Effective mass along ∇x from the ground state's density, in a rectangular lattice with plane group pm

In the infinite continuum, H = −∇² + (∇²√ρ)/√ρ has ground state √ρ, where

ρ = 1 − 0.25 C₁ + 0.5 C₂ − 0.35 C₃
C₁ = sin y
C₂ = cos x cos y
C₃ = cos x sin y

The coordinates are the phases of the reciprocal basis vectors, in which ∇² = ∂x² + 0.5∂y². For small k along ∇x the lowest band is φ|k|². Bound φ = m/m*, which is also a mean-field condensate's superfluid fraction at this density.

Bounds are rounded outwards (lower ones down, upper ones up). Percentages come from the printed numbers.

For periodic u, the state √ρ exp(iκ(x + u)) has energy κ²J, where J = ⟨ρ|∇(x + u)|²⟩ is a mean over the cell. The best u is exact to order κ², so φ = min J. Subdividing the cell proves 0.21 ≤ ρ ≤ 1.79, so φ ≥ 0.21. By Cauchy–Schwarz, any conserved current also gives a lower bound. A uniform one gives φ ≥ 1/⟨1/ρ⟩ ≥ 0.84, and straight streamlines (Leggett) the mean of each line's harmonic mean, φ ≥ 0.89. At fixed x, ρ averages to 1, so no u(x) improves on φ ≤ 1.

Any u has a residual r = ∇·ρ∇(x + u), and correcting it would lower J by exactly ⟨r (−∇·ρ∇)⁻¹ r⟩. Replacing ρ there by its extremes puts the minimum between J − R/0.21 and J − R/1.79, where R = ⟨r (−∇²)⁻¹ r⟩. These eight waves are needed, with −∇²f = tf:

wave | t | mean square
f₁ = sin x sin y | 1.5 | 1/4
f₂ = sin x cos y | 1.5 | 1/4
f₃ = sin x | 1 | 1/2
f₄ = sin x sin 2y | 3 | 1/4
f₅ = sin x cos 2y | 3 | 1/4
f₆ = sin 2x | 4 | 1/2
f₇ = sin 2x sin 2y | 6 | 1/4
f₈ = sin 2x cos 2y | 6 | 1/4

∇x·∇C₁ = 0, ∇x·∇C₂ = −f₂ and ∇x·∇C₃ = −f₁. So u = 0 has r = 0.35 f₁ − 0.5 f₂ and R = 0.35²×(1/4)/1.5 + 0.5²×(1/4)/1.5 ≈ 0.06208, giving 0.704 ≤ φ ≤ 0.966, which gains nothing from below. Next vary u in f₁ and f₂.

−∇·(C₁∇f₁) = (1/2) f₃ − f₅
−∇·(C₂∇f₁) = (3/4) f₇
−∇·(C₃∇f₁) = (1/2) f₆ − (3/4) f₈
−∇·(C₁∇f₂) = f₄
−∇·(C₂∇f₂) = (1/2) f₆ + (3/4) f₈
−∇·(C₃∇f₂) = (3/4) f₇

With coefficients c₁ and c₂, J = 1 − 0.175 c₁ + 0.25 c₂ + 0.375 c₁² + 0.375 c₂². Near its minimum, u = 0.23 f₁ − 0.33 f₂ has J ≈ 0.9379 and
r = 0.005 f₁ − 0.005 f₂ + 0.02875 f₃ − 0.0825 f₄ − 0.0575 f₅ + 0.12275 f₆ − 0.172875 f₇ + 0.063375 f₈.
Then R ≈ 0.00456 (its largest parts being 41% from f₆, 27% from f₇ and 12% from f₄), so 0.916 ≤ φ ≤ 0.936. The best u has the symmetry of ∇x·∇ρ, and all such waves up to a cutoff give:

symmetrized waves in u | J ≤ | φ ≥ | φ ≤ | width/(1 − φ) | time
3 with t ≤ 1.5 | 0.938 | 0.916 | 0.936 | 29% | 1 ms
8 with t ≤ 4.5 | 0.9343 | 0.9258 | 0.9334 | 11% | 1 ms
19 with t ≤ 9.5 | 0.93213 | 0.93152 | 0.93206 | 0.79% | 0.9 ms
42 with t ≤ 21.5 | 0.931952 | 0.931909 | 0.931947 | 0.056% | 9 ms
94 with t ≤ 48 | 0.93193685 | 0.93193578 | 0.93193673 | 0.0014% | 3 ms

So 1.0730342 ≤ m*/m ≤ 1.0730354. Second order in ρ − 1 gives 1 − 0.06208, which is provably too high, by about 8.8% of 1 − φ. Along ∇y, φ lies in [0.9321, 0.9322], so that direction is lighter.

Changing the modulation gives:

ρ | second order | certified φ
1 − 0.125 C₁ + 0.25 C₂ − 0.175 C₃ | 0.9845 | [0.9841, 0.9842]
1 + 0.5 C₂ − 0.35 C₃ | 0.9379 | [0.9339, 0.9340]
1 − 0.25 C₁ − 0.35 C₃ | 0.9796 | [0.9783, 0.9784]
1 − 0.25 C₁ + 0.5 C₂ | 0.9583 | [0.9559, 0.9560]